Three electrons in a row of four wells, in one dimension

Three electrons (ħ = m = 1) move in the continuum on the whole line, in the potential v(x) = −6 exp(−(x + 4.5)²/0.5625) − 5 exp(−(x + 1.5)²/0.5625) − 5 exp(−(x − 1.5)²/0.5625) − 5 exp(−(x − 4.5)²/0.5625). They have the softened Coulomb repulsion w(r) = 0.5/√(r² + 0.25). E is the lowest doublet, and E′ the lowest quartet.

Bounds, including those on v, orbital energies and Onsager's cost, are rounded outwards (lower ones down, upper ones up). Gaps and the percentage recovered come from the printed numbers.

Cutting the line at ±8 with Neumann conditions can only lower E, and v ≥ −0.001 outside. With one, two or three electrons out there, their repulsion dropped and the rest bounded as below, the energy is at least −7.292 − 0.001 = −7.293, −4.027 − 2 × 0.001 = −4.029 or −3 × 0.001 = −0.003. So a lower bound for |x| < 8 holds on the whole line, up to −7.293.

Inside the cuts, orbitals 1 to 4 have energies of at least −4.027, −3.245, −3.228, −3.210. Dropping w gives E ≥ −2 × 4.027 − 3.245 = −11.299.

Onsager: w is positive definite, so the three electrons with countercharges 1.5, 0.3, 0.4 and 0.5 at −4.5, −1.5, 1.5 and 4.5 have energy ≥ 0, self-terms included. In place of their repulsion, v gains 1.5w(|x + 4.5|) + 0.3w(|x + 1.5|) + 0.4w(|x − 1.5|) + 0.5w(|x − 4.5|), at a cost of ½(3 + 1.5² + 0.3² + 0.4² + 0.5²)w(0) + 0.77w(3) + 0.75w(6) + 0.75w(9) ≤ 3.106. The new levels inside the cuts give E ≥ −2 × 2.663 − 2.653 − 3.106 = −11.085, recovering 24% of w's effect (about 0.890).

A preliminary trial state gives E ≤ −10.4. Bazley's inequality w ≥ P[P(w + c)⁻¹P]⁻¹P − c holds for any projection P and shift c > 0. If P keeps the orbital products with energy under the cutoff −10.4 + 3c, all others stay at or above −10.4, and a finite matrix gives the bound. Projected singly, the pairs in the orbitals (1,1,2), even or odd under exchange, would trade means for harmonic means:
pair | number | ⟨w⟩ | 1/⟨1/(w + 0.7)⟩ − 0.7
(1,1) even | 1 | 0.767 | 0.739
(1,2) odd | 1.5 | 0.099 − 6×10⁻⁵ ≈ 0.099 | 0.097
(1,2) even | 0.5 | 0.099 + 6×10⁻⁵ ≈ 0.099 | 0.097
First order is about −11.299 + 0.767 + 1.5 × 0.099 + 0.5 × 0.099 ≈ −10.334. The cutoff −8.3 keeps 23 doublets and gives −10.433. The best trial state's main configurations in the first eight orbitals have these uncertified weights.
orbitals | energy | in that matrix's lowest state | in the best trial state
(1,1,3) | −2 × 4.027 − 3.228 = −11.282 | 0.4703 | 0.4696
(1,1,2) | −2 × 4.027 − 3.245 = −11.299 | 0.4014 | 0.4007
(1,1,4) | −2 × 4.027 − 3.210 = −11.264 | 0.1268 | 0.1266
(1,2,3) | −4.027 − 3.245 − 3.228 = −10.500 | 0.0007 | 0.0010
(1,3,4) | −4.027 − 3.228 − 3.210 = −10.465 | 0.0004 | 0.0006
(1,3,3) | −4.027 − 2 × 3.228 = −10.483 | 0.0002 | 0.0003
all others | – | 0.0002 | 0.0012

Rayleigh–Ritz with walls at ±8 gives upper bounds, and gaps are relative to w's effect, 0.890.
c | cutoff | Neumann states | lower | upper | gap | time
0.7 | −8.3 | 23 | −10.433 | −10.404 | 3.3% | 20 ms
1 | −7.4 | 56 | −10.427 | −10.404 | 2.6% | 30 ms
2 | −4.4 | 249 | −10.4139 | −10.4083 | 0.63% | 60 ms
3 | −1.4 | 676 | −10.4116 | −10.4090 | 0.29% | 0.21 s
So −10.4116 ≤ E ≤ −10.4090. The trial state has ⟨Σw⟩ ≈ 0.869 and largest natural occupations 1.999, 1.000, 0.001, under 0.001, with 1.99, 0.01, 0.05 and 0.95 electrons nearest to x = −4.5, −1.5, 1.5 and 4.5.

The same method encloses the other state.
state | bound without w (inside the cuts) | main orbitals and weight | lower | upper | minus E
lowest quartet | −10.500 | (1,2,3), 79% | −10.184320 | −10.184305 | [0.224680, 0.227295]

Other repulsions give:
w | E | E′ − E
0.05/√(r² + 0.25) | [−11.20391, −11.20386] | [0.73807, 0.73813]
0.125/√(r² + 0.25) | [−11.06852, −11.06829] | [0.65032, 0.65056]
0.25/√(r² + 0.25) | [−10.84723, −10.84649] | [0.50682, 0.50758]
0.75/√(r² + 0.25) | [−10.03231, −10.03184] | [0.00231, 0.00280]